A sum of squares for the Hubbard model on the complete bipartite graph of 2 + 3 sites

The operator cᵢσ removes an electron of spin σ, with nᵢσ = c†ᵢσcᵢσ and nᵢ = nᵢ↑ + nᵢ↓. Summing over both spins, over all sites and over the bonds 1–3, 1–4, 1–5, 2–3, 2–4, 2–5, H = −Σ t(c†ᵢσcⱼσ + h.c.) + Σ U nᵢ↑nᵢ↓. There are N particles. Enclose the lowest eigenvalue E₀ for
  (a) t = 3; U = −4; N = 2
  (b) t = 1; U = 2; N = 6

Bounds are rounded outwards (lower ones down, upper ones up). Unless stated otherwise, percentages come from the rounded numbers as printed.

(a) The aim is to write the energy as a constant plus squares A†A, whose means cannot be negative. H is unchanged by complex conjugation, ↑ ↔ ↓ and the site permutations (3 4 5), (1 2) and (3 4). Average the ground state over the group that these generate, and write ≃ between operators that then have equal means. Then H ≃ −72c†₁↑c₃↑ − 8n₁↑n₁↓ − 12n₃↑n₃↓. Take
  A₁ = 5n₁↓ + n₃↑ − 6c†₁↓c₃↓ (a G condition, as squares of one-body operators are called)
    A₁†A₁ = 25n₁↓ + n₃↑ + 36n₃↓ + 10n₁↓n₃↑ − 36n₁↓n₃↓ − (30c†₁↓c₃↓ + 6n₃↑c†₁↓c₃↓ + h.c.) ≃ 25n₁↑ + 37n₃↑ − 60c†₁↑c₃↑ − 36n₁↑n₃↑ + 10n₁↑n₃↓ − 12n₃↑c†₁↓c₃↓
  A₂ = 2n₁↑ + n₃↑ − n₅↓ − 2n₁↑n₁↓
    A₂² = 4n₁↑ + n₃↑ + n₅↓ − 4n₁↑n₁↓ + 4n₁↑n₃↑ − 4n₁↑n₅↓ − 2n₃↑n₅↓ − 4n₁↑n₁↓n₃↑ + 4n₁↑n₁↓n₅↓ ≃ 4n₁↑ + 2n₃↑ − 4n₁↑n₁↓ + 4n₁↑n₃↑ − 4n₁↑n₃↓ − 2n₃↑n₄↓
  A₃ = c†₃↑c₁↓ − 2c†₃↑c₃↓ (a G condition)
    A₃†A₃ = n₁↓ + 4n₃↓ − n₁↓n₃↑ − 4n₃↑n₃↓ − (2c†₁↓c₃↓ − 2n₃↑c†₁↓c₃↓ + h.c.) ≃ n₁↑ + 4n₃↑ − 4c†₁↑c₃↑ − n₁↑n₃↓ − 4n₃↑n₃↓ + 4n₃↑c†₁↓c₃↓
  (Σn − 2) ≃ −2 + 4n₁↑ + 6n₃↑, whose mean is 0
Let W = A₁†A₁ + 2A₂² + 3A₃†A₃ − 9(Σn − 2), and compare it with the energy term by term:
operator | coefficient in W | in H
c†₁↑c₃↑ | −60 + 3·(−4) = −72 | −72
n₁↑n₁↓ | 2·(−4) = −8 | −8
n₃↑n₃↓ | 3·(−4) = −12 | −12
n₁↑ | 25 + 2·4 + 3 − 9·4 = 0 | 0
n₁↑n₃↓ | 10 + 2·(−4) + 3·(−1) = −1 | 0
n₃↑ | 37 + 2·2 + 3·4 − 9·6 = −1 | 0
n₃↑c†₁↓c₃↓ | −12 + 3·4 = 0 | 0
n₁↑n₃↑ | −36 + 2·4 = −28 | 0
n₃↑n₄↓ | 2·(−2) = −4 | 0
1 | −9·(−2) = 18 | 0
So H ≃ W − 18 + n₃↑ + 28n₁↑n₃↑ + n₁↑n₃↓ + 4n₃↑n₄↓. As ⟨W⟩ ≥ 0 and products of n's have means in [0, 1] and the other terms in [−½, ½], E₀ ≥ −18.

For an upper bound, fill the orbital (4, 4, 3, 3, 3) with both spins. Then γᵢⱼ = ⟨c†ᵢcⱼ⟩ for one spin is the sum of vᵢvⱼ/|v|² over the orbitals v, so γ₁₁ = γ₂₂ = 16/59, γ₃₃ = γ₄₄ = γ₅₅ = 9/59, γ₁₃ = γ₁₄ = γ₁₅ = γ₂₃ = γ₂₄ = γ₂₅ = 12/59. By Wick's theorem, ⟨nᵢnⱼ⟩ = γᵢᵢγⱼⱼ − γᵢⱼ², without the last term for opposite spins, so ⟨n₁↑n₁↓⟩ = ⟨n₂↑n₂↓⟩ = 256/3481, ⟨n₃↑n₃↓⟩ = ⟨n₄↑n₄↓⟩ = ⟨n₅↑n₅↓⟩ = 81/3481. This gives −72·(12/59) = −864/59 from the hopping and −8·(256/3481) − 12·(81/3481) = −3020/3481 from the interaction. So ⟨H⟩ ≤ −15.5116.

Hence −18 ≤ E₀ ≤ −15.5116, a gap of 17% of the energy that the trial state gains by hopping (14.644). Numerically (uncertified) E₀ ≈ −15.7082, so the lower bound has 92% of the slack. Of the unrounded lower bound's slack in the ground state, in shares rounded to add up, the squares in turn hold 11%, 69%, 7%, and the leftover terms 13%.

(b) Average as before. Then H ≃ −24c†₁↑c₃↑ + 4n₁↑n₁↓ + 6n₃↑n₃↓. Take
  A₁ = 4c₁↑ + 4c₂↑ − 4c₃↑ − 4c₄↑ − 4c₅↑ + n₂↓c₂↑
    A₁†A₁ = 16n₁↑ + 16n₂↑ + 16n₃↑ + 16n₄↑ + 16n₅↑ + 9n₂↑n₂↓ + (16c†₁↑c₂↑ − 16c†₁↑c₃↑ − 16c†₁↑c₄↑ − 16c†₁↑c₅↑ − 16c†₂↑c₃↑ − 16c†₂↑c₄↑ − 16c†₂↑c₅↑ + 16c†₃↑c₄↑ + 16c†₃↑c₅↑ + 16c†₄↑c₅↑ + 4n₂↓c†₁↑c₂↑ − 4n₂↓c†₂↑c₃↑ − 4n₂↓c†₂↑c₄↑ − 4n₂↓c†₂↑c₅↑ + h.c.) ≃ 32n₁↑ + 48n₃↑ + 32c†₁↑c₂↑ − 192c†₁↑c₃↑ + 96c†₃↑c₄↑ + 9n₁↑n₁↓ + 8n₁↑c†₁↓c₂↓ − 24n₁↑c†₁↓c₃↓
  A₂ = 8c†₁↑ + 2c†₂↑ + 4c†₃↑ + 4c†₄↑ + 4c†₅↑ − 3n₁↓c†₁↑ + 2n₂↓c†₂↑
    A₂†A₂ = 116 − 64n₁↑ − 39n₁↓ − 4n₂↑ + 12n₂↓ − 16n₃↑ − 16n₄↑ − 16n₅↑ + 39n₁↑n₁↓ − 12n₂↑n₂↓ − (16c†₁↑c₂↑ + 32c†₁↑c₃↑ + 32c†₁↑c₄↑ + 32c†₁↑c₅↑ + 8c†₂↑c₃↑ + 8c†₂↑c₄↑ + 8c†₂↑c₅↑ + 16c†₃↑c₄↑ + 16c†₃↑c₅↑ + 16c†₄↑c₅↑ − 6n₁↓c†₁↑c₂↑ − 12n₁↓c†₁↑c₃↑ − 12n₁↓c†₁↑c₄↑ − 12n₁↓c†₁↑c₅↑ + 16n₂↓c†₁↑c₂↑ + 8n₂↓c†₂↑c₃↑ + 8n₂↓c†₂↑c₄↑ + 8n₂↓c†₂↑c₅↑ − 6n₁↓n₂↓c†₁↑c₂↑ + h.c.) ≃ 116 − 95n₁↑ − 48n₃↑ − 32c†₁↑c₂↑ − 240c†₁↑c₃↑ − 96c†₃↑c₄↑ + 27n₁↑n₁↓ − 20n₁↑c†₁↓c₂↓ + 24n₁↑c†₁↓c₃↓ + 12n₁↑n₂↑c†₁↓c₂↓
  A₃ = 6c†₁↑ − 6n₁↓c†₁↑ − n₂↓c†₂↑
    A₃†A₃ = 36 − 36n₁↑ − 36n₁↓ + n₂↓ + 36n₁↑n₁↓ − n₂↑n₂↓ + (6n₂↓c†₁↑c₂↑ − 6n₁↓n₂↓c†₁↑c₂↑ + h.c.) ≃ 36 − 71n₁↑ + 35n₁↑n₁↓ + 12n₁↑c†₁↓c₂↓ − 12n₁↑n₂↑c†₁↓c₂↓
  A₄ = c†₅↑c†₅↓ (a Q condition, as squares of pairs c†c† are called)
    A₄†A₄ = 1 − n₅↑ − n₅↓ + n₅↑n₅↓ ≃ 1 − 2n₃↑ + n₃↑n₃↓
  (Σn − 6) ≃ −6 + 4n₁↑ + 6n₃↑, whose mean is 0
Let W = A₁†A₁ + A₂†A₂ + A₃†A₃ + 102A₄†A₄ + 34(Σn − 6):
operator | in W | in 18H
c†₁↑c₃↑ | −192 − 240 = −432 | −432
n₁↑n₁↓ | 9 + 27 + 35 = 71 | 72
n₃↑n₃↓ | 102 | 108
n₁↑ | 32 − 95 − 71 + 34·4 = 2 | 0
c†₁↑c₂↑ | 32 − 32 = 0 | 0
n₁↑c†₁↓c₂↓ | 8 − 20 + 12 = 0 | 0
n₃↑ | 48 − 48 + 102·(−2) + 34·6 = 0 | 0
c†₃↑c₄↑ | 96 − 96 = 0 | 0
n₁↑c†₁↓c₃↓ | −24 + 24 = 0 | 0
n₁↑n₂↑c†₁↓c₂↓ | 12 − 12 = 0 | 0
1 | 116 + 36 + 102 + 34·(−6) = 50 | 0
So 18H ≃ W − 50 − 2n₁↑ + n₁↑n₁↓ + 6n₃↑n₃↓. Thus E₀ ≥ (−50 − 2)/18 = −26/9 ≥ −2.8889.

For an upper bound, take the product (unnormalized; a ket lists its sites' occupations 0, ↑, ↓ or 2, and its own creation operators stand in the order of those sites, ↑ before ↓):
  |220⟩ − 2|2↑↓⟩ + 2|2↓↑⟩ + |202⟩ + 2|↑2↓⟩ + 2|↑↓2⟩ − 2|↓2↑⟩ − 2|↓↑2⟩ + 2|022⟩ on sites 1, 3 and 4, with ⟨c†₁↑c₃↑⟩ = ⟨c†₁↓c₃↓⟩ = ⟨c†₁↑c₄↑⟩ = ⟨c†₁↓c₄↓⟩ = ⟨n₁↑n₁↓⟩ = 1/3, ⟨n₃↑n₃↓⟩ = ⟨n₄↑n₄↓⟩ = 13/30
  2|20⟩ + 3|↑↓⟩ − 3|↓↑⟩ + 2|02⟩ on sites 2 and 5, with ⟨c†₂↑c₅↑⟩ = ⟨c†₂↓c₅↓⟩ = 6/13, ⟨n₂↑n₂↓⟩ = ⟨n₅↑n₅↓⟩ = 2/13
The blocks are created one after another. Between two of them, hopping has mean 0, and densities are independent. This gives −8·(1/3) − 4·(6/13) = −176/39 from the hopping and 2·(1/3) + 4·(2/13) + 4·(13/30) = 196/65 from the interaction. So ⟨H⟩ = −292/195 ≤ −1.4974.

Hence −2.8889 ≤ E₀ ≤ −1.4974, a gap of 31% of the energy that the trial state gains by hopping (4.513). Numerically E₀ ≈ −2.0000, so the lower bound has 64% of the slack. The squares hold 16%, 8%, 7%, 58%, and the leftover terms 11%.